Two-sided bounds on the ionization energies of propylene oxide

Propylene oxide, C₃H₆O, has the SMILES CC1CO1, whose order numbers its heavy atoms. The conformer taken has these (x, y, z) in Å: C1 (0.20, −0.27, 1.21), C2 (−0.50, −0.17, −0.12), C3 (0.11, 0.52, −1.27), O4 (0.08, −0.91, −1.21), H on C1 (−0.12, 0.54, 1.88), H on C1 (−0.05, −1.22, 1.70), H on C1 (1.28, −0.22, 1.09), H on C2 (−1.59, −0.22, −0.09), H on C3 (−0.52, 0.98, −2.03), H on C3 (1.10, 0.98, −1.16). Ĥ is the Coulomb Hamiltonian of 8 electrons (24 more are frozen) in 8 orbitals: 13a² 14a² 15a² 16a² of Hartree–Fock (RHF) in cc-pVDZ, and the span of their 4 most occupied MP2 natural virtuals. Its rounded integrals define a finite-basis problem, not the continuum one. Energies are in eV, with totals counted from E(RHF) = −191.921 Eh. The Fock levels are 13a −14.20 (31% on H), 14a −13.99 (32% on H), 15a −12.00 (71% on O4), 16a −11.63 (30% on C3), 17a 11.79, 18a 19.26 (48% on O4), 19a 23.00 and 20a 26.02. Percentages are uncertified weights of orbitals on atoms (all H together) and, below, of vectors in excitations i → a of the RHF determinant (only the largest are listed).

ψ is the lowest of 1764 ¹A states (in C₁). Bound the vertical ionization energies I₁ ≤ I₂ ≤ …, counted within each symmetry, to ²A states of C₃H₆O⁺ in the same orbitals, with trial spaces of up to n + 1 holes and n particles (1h, 2h1p, …) and sharp floors under higher levels. Bounds are rounded outwards. Widths are taken from the printed bounds; other table entries, intermediate steps and diagnostics use unrounded values.

As exceptions, the intervals for I + ε and comparisons between bounds come from the printed numbers. In the tables, the Ritz value θ₁ is an upper bound, and so is rounded up.

A converged Temple bound fixes ψ's energy at −1.2615. Counted from there, Ritz values θ_j are upper bounds on I_j. Let W be the Gram matrix of their residuals, with W₁₁ = σ₁². Let β_m be level m + 1, rounded down after an untimed diagonalization and proved by a Cholesky factorization, so that I_(m+1) ≥ β_m. If θ_m < β_m, the eigenvalues of the m×m matrix θ_j δ_jk − W_jk/√((β_m − θ_j)(β_m − θ_k)) are lower bounds on I₁ to I_m (Lehmann; Temple for m = 1).

²A has 2352 states, beginning with 86% 15a hole, 90% 16a hole, 90% 14a hole and 89% 13a hole, and β₁ = 11.84, β₂ = 13.88 and β₃ = 14.03. The bare 16a hole has θ = 11.626 + 1.262, and 17% of its variance is from 2h1p terms; its largest part is 14% 15a² 16a → 20a². At 3h2p, θ₁ = 10.840, θ₂ = 11.858, W₁₁ = 5.178, W₂₂ = 1.533 and |W₁₂| = 0.2526. Temple gives I₁ ≥ 10.840 − 5.178/(11.84 − 10.840) ≈ 5.66. For m = 2 the diagonal is 10.840 − 5.178/3.040 = 9.14 and 11.858 − 1.533/2.022 = 11.10, and the coupling 0.2526/√(3.040×2.022) = 0.102, so I₁ ≥ 9.13 and I₂ ≥ 11.10.
space | size | ms | θ₁ | σ₁ | I₁ ≥ (m = 1) | I₁ ≥ (m = 2) | I₁ ≥ (m = 3) | I₂ without β₁ | I₃ without β₂
1h | 4 | 11 | 12.89 | 7.67 | – | −143 | – | [−45.28, 13.26] | ≤ 15.26
2h1p | 68 | 11 | 11.48 | 5.86 | −81.76 | −26.40 | – | [−2.80, 12.67] | ≤ 14.80
3h2p | 412 | 19 | 10.84 | 2.28 | 5.66 | 9.13 | −14.84 | [11.10, 11.86] | [11.15, 13.92]
4h3p | 1176 | 170 | 10.78 | 0.862 | 10.07 | 10.53 | 3.23 | [11.34, 11.86] | [11.38, 13.90]
5h4p | 1940 | 670 | 10.7698 | 0.148 | 10.7492 | 10.7626 | 10.7630 | [11.8403, 11.8417] | [13.53, 13.89]
6h5p | 2284 | 1100 | 10.7696 | 0.0134 | 10.7693 | 10.7695 | 10.7695 | [11.8415, 11.8417] | [13.863, 13.883]
At 5h4p, m = 3 is 3.0 times as tight as Temple. At 4h3p, m = 3 is 11 times looser than Temple.

The best bounds, including those from β, compare with Koopmans' theorem (ε is the Fock level, as rounded) as follows, for the distinct tabulated levels enclosed to within 2 eV:
state | largest part | I | width/I | Koopmans' −ε | I + ε
1 ²A | 86% 15a hole | [10.7695, 10.7696] | 0.00093% | 12.00 | [−1.2305, −1.2304]
2 ²A | 90% 16a hole | [11.8415, 11.8417] | 0.0017% | 11.63 | [0.2115, 0.2117]
3 ²A | 90% 14a hole | [13.88, 13.883] | 0.022% | 13.99 | [−0.110, −0.107]

So 1 ²A lies at least 1.0719 eV below 2 ²A, against Koopmans' order.